Delsarte–Yudin bounds for 65 pure states on ℂP⁶ with the Coulomb repulsion 1/r

N = 65 pure states of a system with 7 levels act as classical particles. Unit vectors x and y have the distance r = √(1 − |⟨x,y⟩|²). The energy E sums 1/r over all 2080 pairs, and E₀ is its minimum.

Bounds are rounded outwards (lower ones down, upper ones up). Gaps come from the printed bounds.

With t = |⟨x,y⟩|², a pair has f(t) = 1/(1 − t)^(1/2). The zonal polynomials of ℂP⁶ are P₁ = (7t − 1)/6, P₂ = (36t² − 16t + 1)/21, P₃ = (165t³ − 135t² + 27t − 1)/56, P₄ = (715t⁴ − 880t³ + 330t² − 40t + 1)/126, … By the addition theorem, each structure factor S_k = 1 + (2/65) Σ_pairs P_k(t) is a sum of squares. For h = Σ c_k P_k,
E = 2112.5 c₀ − 32.5 h(1) + Σ_pairs (f − h) + 32.5 Σ_(k≥1) c_k S_k,
so E₀ ≥ 2112.5 c₀ − 32.5 h(1) if h ≤ f and c₁, c₂, … ≥ 0.

Where should h touch f? The uniform moments are ⟨t^j⟩ = 1/7, 1/28, 1/84, … If S₁ to S_m vanished, a particle's 64 partners would have Σ t^j = 65⟨t^j⟩ − 1 = 58/7, 37/28, −19/84, … up to j = m. Rule m, the Gauss or Radau quadrature for these sums, puts w partners at each root t of a polynomial. As f's derivatives are nonnegative, its Hermite interpolant there is an h ≤ f. Each has c_k ≥ 0, and proves E₀ ≥ 32.5 Σ w f. The last column is the rule's own 1 + Σ w P_(m+1)(t), which no real configuration can make negative. All entries are calculated from the unrounded t and w.
m | polynomial | t (w) | f(t) | lower bound | S_(m+1)
1 | 224t − 29 | 0.129 (64) | 1.072 | 2229.30 | −0.43
2 | t(232t − 37) | 0 (12.05), 0.159 (51.95) | 1.000, 1.091 | 2233.237 | 1.3
At m = 3, 576t² + 920t − 131 has a root outside (0, 1). Rule 2 has S₄ = 1.1, S₅ = 0.88, S₆ = 1.1, S₇ = 0.96, S₈ = 1.0, and nothing negative up to k = 14, so by duality those degrees add nothing.

For an explicit h of degree 2, round the nodes to 0, 0.15, 0.15 (doubled where h is tangent). Calculated unrounded and shown to 6 decimals, f's divided differences are
order 0: 1, 1.084652, 1.084652
order 1: 0.564349, 0.638031
order 2: 0.491214
h = 1 + 0.564349t + 0.491214t(t − 0.15)
= 1 + 0.490666t + 0.491214t²
= 1.087639 + 0.607701 P₁ + 0.286542 P₂.
Here f − h = t(t − 0.15)² f⁽³⁾(ξ)/6 ≥ 0, h(1) = 1.98188 and E₀ ≥ 2233.22.

The best of 363 numerical descents has, numerically, 65 inequivalent sites, with t from 4×10⁻⁶ to 0.264. Its verified energy gives 2233.237 ≤ E₀ ≤ 2233.550. Random positions average 2269.09, so the correlation energy (the amount that the upper bound saves) is 35.54. Relative to the correlation energy, the gap is 12% at degree 1 and 0.88% at 2.

Of the remaining gap of 0.313, Σ (f − h) supplies 91.6% (all shares are uncertified, and from unrounded values). Here the trial's pairs are assigned to the relaxed optimum's nearest shell in t:
r | partners, relaxed | partners, trial | share of gap
0.917 | 52.0 | 49.32 | 62.2%
1.000 | 12.0 | 14.68 | 29.4%
The S_k supply 8.4%. Forbidding P_k at degree 2 adds the last column to the relative gap. A 0 means zero within the solvers' tolerance.
k | c_k | relaxed S_k | trial S_k | share of gap | loss
1 | 0.610 | 0 | 1.0×10⁻⁵ | 0.1% | 431%
2 | 0.292 | 0 | 0.0027 | 8.3% | 11%

No slack term can exceed the gap, so a ground state has every r ≥ 0.51 (by interval bounds on the last f − h; the trial's least is 0.858) and S₁ ≤ 0.313/(32.5c₁) ≤ 0.016.